Bound states of a network with nine attractive vertices and one lead

The wires are AB, AC, BD, BE, DF, EG, EH, FI, GJ, HI, JK, KL of length 1. A half-infinite lead starts at A. A continuous ψ has the energy ∫ψ′² + Σαψ(vertex)², with α = −1 at B, D, F, G, H, I, J, K and L; α = 0 at A, C and E. Count the levels λ = −κ² below the continuum, and bound them.

Bounds on λ and κ are rounded outwards (lower ones down, upper ones up), and for the supersolution κ coth κℓ is rounded down and κ/sinh κℓ up. Percentages and factors come from the printed bounds, and are rounded up.

For given vertex values, named after the vertices, the least energy is approached with ψ linear on the wires and nearly constant on the leads:

2A² + 2B² + C² + D² + 3E² + F² + G² + H² + I² + J² + K² − 2AB − 2AC − 2BD − 2BE − 2DF − 2EG − 2EH − 2FI − 2GJ − 2HI − 2JK − 2KL
= (C − A)² + (A − B)² + (B − D − E)² + (F − D − I)² − (D + E + I)² + (G − E − J)² + (H − E − I)² + (E − J)² − (J + K)² + 2(K − L/2)² − (1/2)L².

With three negative squares, there are exactly three negative levels. Only eleven squares appear, so there is also a bounded solution at exactly zero energy.

Cutting every wire at its midpoint lowers all levels, and forcing ψ = 0 at a vertex's neighbours raises the lowest. Either way, each attractive vertex is left at the centre of a star, whose κ solves one equation.

vertex | cut star | pinned star
B | κ[3 tanh(κ/2)] = 1, κ ≤ 0.84 | unbound: Σ1/ℓ = 3 ≥ 1
D, F, G, H, I, J, K | κ[2 tanh(κ/2)] = 1, κ ≤ 1.044 | unbound: Σ1/ℓ = 2 ≥ 1
L | κ[tanh(κ/2)] = 1, κ ≤ 1.544 | unbound: Σ1/ℓ = 1 ≥ 1

So λ₁ ≥ −2.39. No pinned star binds, though the network does.

For given vertex values, the least energy plus κ²∫ψ² is a quadratic form. Its matrix Q has the diagonal α + κ×(leads) + Σκ coth κℓ and the off-diagonals −κ/sinh κℓ. At κ = 1.2, (κ coth κℓ, κ/sinh κℓ) is (1.439, 0.795) for ℓ = 1. Rounded down and applied to (1, 2, 1, 3, 4, 3, 15, 3, 3, 31, 58, 106), Q gives

A: 4.078×1 − 0.795×(2 + 1) = 1.693
B: 3.317×2 − 0.795×(1 + 3 + 4) = 0.274
C: 1.439×1 − 0.795×1 = 0.644
D: 1.878×3 − 0.795×(2 + 3) = 1.659
E: 4.317×4 − 0.795×(2 + 15 + 3) = 1.368
F: 1.878×3 − 0.795×(3 + 3) = 0.864
G: 1.878×15 − 0.795×(4 + 31) = 0.345
H: 1.878×3 − 0.795×(4 + 3) = 0.069
I: 1.878×3 − 0.795×(3 + 3) = 0.864
J: 1.878×31 − 0.795×(15 + 58) = 0.183
K: 1.878×58 − 0.795×(31 + 106) = 0.009
L: 0.439×106 − 0.795×58 = 0.424

Such a positive vector with no negative row (a supersolution) makes Q positive semidefinite, so λ₁ ≥ −1.44. In general Q has one negative pivot for each level below −κ². Take the pivots from A to L.

At κ = 1.197 they are 4.07, 3.16, 1.27, 1.67, 4.09, 1.49, 1.72, 1.71, 1.07, 1.50, 1.45, 0.0016, and at 1.196 the negative one is L's −8.9×10⁻⁵, so −1.4329 ≤ λ₁ ≤ −1.4304.
At κ = 0.921 they are 3.46, 2.58, 1.03, 1.24, 3.43, 0.909, 1.31, 1.27, 0.017, −0.300, 4.07, 0.081, and at 0.92 the negative ones are J's −0.95 and L's −0.059, so −0.8483 ≤ λ₂ ≤ −0.8464.
At κ = 0.452 they are 2.59, 1.84, 0.635, 0.570, 2.08, −0.948, 0.894, 0.830, 1.71, −0.072, 14.1, 0.00089, and at 0.451 the negative ones are F's −0.96, J's −0.075 and L's −0.0016, so −0.20431 ≤ λ₃ ≤ −0.20340.

Against those upper bounds, κ² of the deepest cut stars overstates the binding energies by at most 67%, 29% and a factor of 5.4, and the supersolution, with κ set just above the numerical ground state's, overstates the first by at most 0.68%.